Antiferromagnetic spin-1 bosons on the breathing kagome lattice at filling 1/2

Each site of the infinite breathing kagome lattice (up and down triangles share corners) holds any number of spin-1 bosons, with Cartesian components a, b, c, total number n and total spin S. A site has 2 up bonds and 2 down bonds.
H = −Σ_up K_ij − 3 Σ_down K_ij + Σ u_i, with K_ij = a_i†a_j + b_i†b_j + c_i†c_j + h.c. and u = 20n(n − 1) + 2(S² − 2n).
Bound e, the lowest energy per site at mean density ⟨n⟩ = 1/2.

Bounds and percentage ranges are rounded outwards (lower ends down, upper ends up). Gaps and other percentages come from the printed numbers.

Anderson's bound writes H as a sum of overlapping cluster Hamiltonians h, each at least its lowest level. Single bonds need no chemical potential here. Each h conserves N = Σ n, so small N can be diagonalized (levels at or near the minimum are rounded down, to certified floors). For the tail of large N, h is bounded by a sum of one-site floors, since ±K_ij ≤ n_i + n_j, and S² ≥ 0 gives u ≥ −24n + 20n².
An up bond has h = −K₁₂ + (1/8)(u₁ + u₂). For N = 0…2 the lowest levels are 0, −1.0001, −0.828. For whole n the floor is 2.5n² − 4n ≥ 3n − 4.5 on each end, so h ≥ 3N − 9, which is at least 0 from N = 3 on.
A down bond has 3 times the h of an up bond.
So e ≥ −1.0001 − 3.0003 ≥ −4.001.

Trial states bound e from above. The best Gutzwiller product of one-site states that was found has probabilities P(0), P(1), … ≈ 0.511, 0.479, 0.010, <0.001, … with a condensate amplitude of 0.59. From its unrounded amplitudes, on-site energy 0.4081 and hopping −2.8319 give e ≤ −2.423. Products of clusters of 2 sites, holding 1/6 of the up bonds and 1/3 of the down bonds, give −2.486.

In the table, a cluster's bonds first have equal weights within a class, each with its share of its ends. Then each u, n and bond gets its own weight. The chemical potential is optimized for every entry. Sectors up to the listed N are certified one by one, on symmetric states, which hold the lowest level by Perron–Frobenius. A star is all the bonds at one site. A star's rim is the bonds among its tips. Gaps from the reweighted bounds to −2.486 are relative to T = 2.87, the size of the hopping energy in the cluster product.
clusters | sites | N ≤ | states in the largest sector | e ≥ (equal) | e ≥ (reweighted) | gap | seconds
bonds | 2, 2 | 11 | 2184 | −4.001 | −4.001 | 53% | 0.5
pairs of adjacent bonds of one class | 3, 3 | 5 | 678 | −3.225 | −3.224 | 26% | 0.3
triangles | 3, 3 | 5 | 249 | −3.164 | −3.164 | 24% | 0.1
stars | 5 | 8 | 92847 | −3.002 | −2.987 | 17% | 25
stars with their rims | 5 | 8 | 92847 | −3.011 | −2.972 | 17% | 31

Once averaged over the lattice's symmetries, a state has the same ⟨n⟩, ⟨u⟩ and ⟨K⟩ throughout each class, and reweighting exploits that. The optimum of the equally weighted stars with their rims has these uncertified averages:
part | averages | its best share of the class's u or K
α: 1 site of degree 4 | ⟨n⟩ = 0.50, ⟨u⟩ = 0.36 | 0.45
β: 2 sites of degree 2 | ⟨n⟩ = 0.44, ⟨u⟩ = 0.24 | 0.11
γ: 2 sites of degree 2 | ⟨n⟩ = 0.52, ⟨u⟩ = 0.36 | 0.44
2 up bonds α–β | ⟨K⟩ = 0.69 | 1.00
2 down bonds α–γ | ⟨K⟩ = 0.86 | 0.82
1 up bond β–β | ⟨K⟩ = 0.80 | <0.01
1 down bond γ–γ | ⟨K⟩ = 0.90 | 0.18
After reweighting, ⟨u⟩ = 0.34 on sites, ⟨K⟩ = 0.75 to 0.76 on up bonds and ⟨K⟩ = 0.85 on down bonds. Leaving the weights of n, of u or of the bonds unoptimized gives −2.990, −2.984 or −3.007. With all weights free, also making equivalent sites agree on every P(n) up to n = 4 gives −2.970. At the reweighted optimum (−2.972) the 5-site cluster has N = 2 and 3 with weights 0.50 and 0.50, and P(n) ≈ 0.510, 0.480, 0.010, <0.001, … on a site of degree 4, against 0.510, 0.480, 0.010, <0.001, … in the cluster product. Thus −2.970 ≤ e ≤ −2.486, and the Gutzwiller bound is too high by 2.1% to 20% of T.

With the hopping scaled by s, using reweighted triangles:
s | e ≥ | Gutzwiller e ≤
1/4 | −0.706 | −0.526
1/2 | −1.478 | −1.105
3/4 | −2.302 | −1.739
5/4 | −4.053 | −3.153
3/2 | −4.965 | −3.921
2 | −6.831 | −5.550
As e is concave in s, the true hopping energy at s = 1 is at least (−6.831 + 2.486)/1 = −4.345 and at most (−2.486 + 0.706)/0.75 < −2.373.